The transverse-field Ising model on a 6-site fragment of the face-centred cubic lattice, at Γ = 2

With Pauli matrices on 6 sites, H = C − Γ Σ Xᵢ and C = Σ J ZᵢZⱼ over 10 bonds:
J = −1 on 1–2, 1–3, 2–3, 2–4, 2–5, 2–6, 3–5, 3–6, 4–5, 5–6
Bound the lowest energy E₀.

Bounds are rounded outwards (lower ones down, upper ones up), and the values g(b) are rounded down before they are summed. Errors come from the printed bounds.

C is least, −10, in 2 configurations, such as all up. So −10 − 6×2 = −22 ≤ E₀ ≤ −12, the energy with every X = 1. Give each site half of its bonds' energy, of size at most ½Σ|J|. Xᵢ anticommutes with that, so E₀ ≥ −2×√(2² + 1²) − √(2² + 1.5²) − 2×√(2² + 2²) − √(2² + 2.5²) ≥ −15.831.

No off-diagonal element is positive, so E₀ ≥ min Hψ/ψ over configurations, for any ψ > 0 (Barta). Take ψ = r^(C/2) with r = 0.771. If flipping site i raises C by 2bᵢ, then Hψ/ψ = Σ g(bᵢ) with g(b) = −b/2 − 2×0.771ᵇ, which is at least −3.045 at b = 5, −2.707 at 4, −2.417 at 3, −2.189 at 2, −2.042 at 1, −2 at 0, −2.095 at −1, −2.365 at −2, −2.864 at −3, −3.66 at −4, −4.842 at −5. The worst configuration at each value of C:
C | configurations | down spins of the worst | Hψ/ψ
−10 | 2 | {} | g(5) + 2g(4) + g(3) + 2g(2) ≥ −15.254
−6 | 4 | {1} | g(4) + 2g(3) + 2g(2) + g(−2) ≥ −14.284
−4 | 2 | {1…5} | g(3) + 4g(2) + g(−3) ≥ −14.037
−2 | 10 | {3} | g(3) + 2g(2) + g(1) + g(0) + g(−4) ≥ −14.497
0 | 20 | {2} | 2g(2) + g(1) + 2g(0) + g(−5) ≥ −15.262
2 | 16 | {3,4} | 2g(1) + 2g(0) + g(−2) + g(−4) ≥ −14.109
4 | 10 | {2,3} | 2g(0) + g(−1) + 2g(−2) + g(−3) ≥ −13.689
So Barta's bound is E₀ ≥ −15.262.

The eigenvector certifies −14.24410 ≤ E₀ ≤ −14.24409. It has mean X ≈ 0.72, and weight ≈ 0.42 on the 2 minima of C. Optimized Barta and Rayleigh bounds, with sizes counted after symmetry, and errors from that upper end relative to the 2.24409 that it gains below −12:
  log ψ ∝ C (1 parameter): −15.256 (45%) and −14.174 (3.1%)
  a weight per bond (6 parameters): −14.912 (30%) and −14.175 (3.1%)
  + ZᵢZⱼ at distance 2 (9 parameters): −14.546 (13%) and −14.229 (0.67%)
  + any function of each bᵢ (15 parameters): −14.2490 (0.22%) and −14.24407 (<0.01%)
Minimizing ⟨H⟩ subject only to ⟨O†O⟩ ≥ 0 needs no enumeration. It gives −14.497 (11%; 31 moments) with O spanned by 1 and single Paulis, −14.497 (11%; 59 moments) with bond ZZ too and −14.24421 (<0.01%; 237 moments, 0.2 s) with all bond strings.

The two simple lower bounds at other fields, each retuned:
Γ | anticommutation ≥ | r | Barta ≥ | E₀ ≤
0.25 | −10.13 | 0.49 | −10.19 | −10.06
1 | −11.80 | 0.658 | −11.65 | −11.01
3 | −20.80 | 0.835 | −20.08 | −19.22
10 | −60.92 | 0.949 | −60.50 | −60.27